Two-sided bounds on the ionization energies of HSF

HSF lies in the yz plane, with z pointing from S to F and H on the +y side. It has S–H = 1.36 Å, S–F = 1.65 Å and ∠HSF = 96°. Ĥ is the Coulomb Hamiltonian of 14 electrons (12 more are frozen) in 9 orbitals: 6a′² 7a′² 8a′² 2a″² 9a′² 10a′² 3a″² of Hartree–Fock (RHF) in cc-pVDZ, and the 2 virtual combinations closest to the STO-3G space. Its rounded integrals define a finite-basis problem, not the continuum one. Energies are in eV, with totals counted from E(RHF) = −497.505 Eh. The Fock levels are 6a′ −43.38 (90% on F), 7a′ −26.59 (69% on S), 8a′ −18.90 (68% on F), 2a″ −18.36 (91% on F), 9a′ −17.75 (74% on F), 10a′ −14.10 (59% on S), 3a″ −10.71 (91% on S), 11a′ 6.63 (72% on S) and 12a′ 10.21. Percentages are uncertified weights of orbitals on atoms and, below, of vectors in excitations i → a of the RHF determinant (only the largest are listed).

ψ is the lowest of 302 ¹A′ states (in Cs). Bound the vertical ionization energies I₁ ≤ I₂ ≤ …, counted within each symmetry, to ²A″ and ²A′ states of HSF⁺ in the same orbitals, with trial spaces of up to n + 1 holes and n particles (1h, 2h1p, …) and sharp floors under higher levels. Bounds are rounded outwards. Widths are taken from the printed bounds; other table entries, intermediate steps and diagnostics use unrounded values.

As exceptions, the intervals for I + ε and comparisons between bounds come from the printed numbers. In the tables, the Ritz value θ₁ is an upper bound, and so is rounded up.

A converged Temple bound fixes ψ's energy at −1.2138. Counted from there, Ritz values θ_j are upper bounds on I_j. Let W be the Gram matrix of their residuals, with W₁₁ = σ₁². Let β_m be level m + 1, rounded down after an untimed diagonalization and proved by a Cholesky factorization, so that I_(m+1) ≥ β_m. If θ_m < β_m, the eigenvalues of the m×m matrix θ_j δ_jk − W_jk/√((β_m − θ_j)(β_m − θ_k)) are lower bounds on I₁ to I_m (Lehmann; Temple for m = 1).

²A″ has 910 states, beginning with 93% 3a″ hole, 83% 2a″ hole, 47% 10a′ 3a″ → 11a′ and 67% 10a′ 3a″ → 11a′, and β₁ = 15.81, β₂ = 17.68 and β₃ = 18.54. The bare 3a″ hole has θ = 10.708 + 1.214, and 30% of its variance is from 2h1p terms; its largest part is 8.8% 9a′² 3a″ → 11a′². At 3h2p, θ₁ = 9.984, θ₂ = 15.912, W₁₁ = 3.068, W₂₂ = 5.223 and |W₁₂| = 0.05526. Temple gives I₁ ≥ 9.984 − 3.068/(15.81 − 9.984) ≈ 9.45. For m = 2 the diagonal is 9.984 − 3.068/7.696 = 9.59 and 15.912 − 5.223/1.768 = 12.96, and the coupling 0.05526/√(7.696×1.768) = 0.0150, so I₁ ≥ 9.58 and I₂ ≥ 12.95.
space | size | ms | θ₁ | σ₁ | I₁ ≥ (m = 1) | I₁ ≥ (m = 2) | I₁ ≥ (m = 3) | I₂ without β₁
1h | 2 | 2 | 11.93 | 8.17 | −5.26 | – | – | ≤ 19.58
2h1p | 42 | 3 | 11.09 | 6.60 | 1.85 | −10.77 | – | [4.95, 16.60]
3h2p | 270 | 9 | 9.99 | 1.75 | 9.45 | 9.58 | −16.22 | [12.95, 15.92]
4h3p | 670 | 45 | 9.96 | 1.06 | 9.75 | 9.80 | 9.81 | [15.64, 15.83]
At 4h3p, m = 3 is 1.4 times as tight as Temple. At 3h2p, m = 3 is 49 times looser than Temple.

²A′ has 980 states, beginning with 91% 10a′ hole, 75% 3a″² → 11a′, 69% 9a′ hole and 67% 8a′ hole, and β₁ = 15.86, β₂ = 16.05 and β₃ = 17.38. The bare 10a′ hole has θ = 14.098 + 1.214, and 43% of its variance is from 2h1p terms; its largest part is 14% 8a′ 9a′ → 11a′. At 3h2p, Temple gives I₁ ≥ 13.363 − 1.582²/(15.86 − 13.363) ≈ 12.36.
space | size | ms | θ₁ | σ₁ | I₁ ≥ (m = 1) | I₁ ≥ (m = 2) | I₁ ≥ (m = 3) | I₃ without β₂
1h | 5 | 3 | 15.32 | 8.06 | −104 | – | – | ≤ 20.12
2h1p | 63 | 3 | 14.16 | 5.82 | −5.72 | – | −296 | [3.91, 17.26]
3h2p | 318 | 9 | 13.37 | 1.58 | 12.36 | – | 0.93 | [13.24, 16.32]
4h3p | 730 | 53 | 13.330 | 0.624 | 13.175 | 7.794 | 13.232 | [15.73, 16.06]
At 4h3p, m = 3 is 1.6 times as tight as Temple. At 4h3p, m = 2 is 36 times looser than Temple.

The best bounds, including those from β, compare with Koopmans' theorem (ε is the Fock level, as rounded) as follows, for the distinct tabulated levels enclosed to within 2 eV:
state | largest part | I | width/I | Koopmans' −ε | I + ε
1 ²A″ | 93% 3a″ hole | [9.81, 9.96] | 1.5% | 10.71 | [−0.90, −0.75]
1 ²A′ | 91% 10a′ hole | [13.232, 13.330] | 0.74% | 14.10 | [−0.868, −0.770]
2 ²A″ | 83% 2a″ hole | [15.81, 15.83] | 0.13% | 18.36 | [−2.55, −2.53]
3 ²A′ | 69% 9a′ hole | [16.05, 16.06] | 0.062% | 17.75 | [−1.70, −1.69]

So 2 ²A″ lies at least 0.22 eV below 3 ²A′, against Koopmans' order.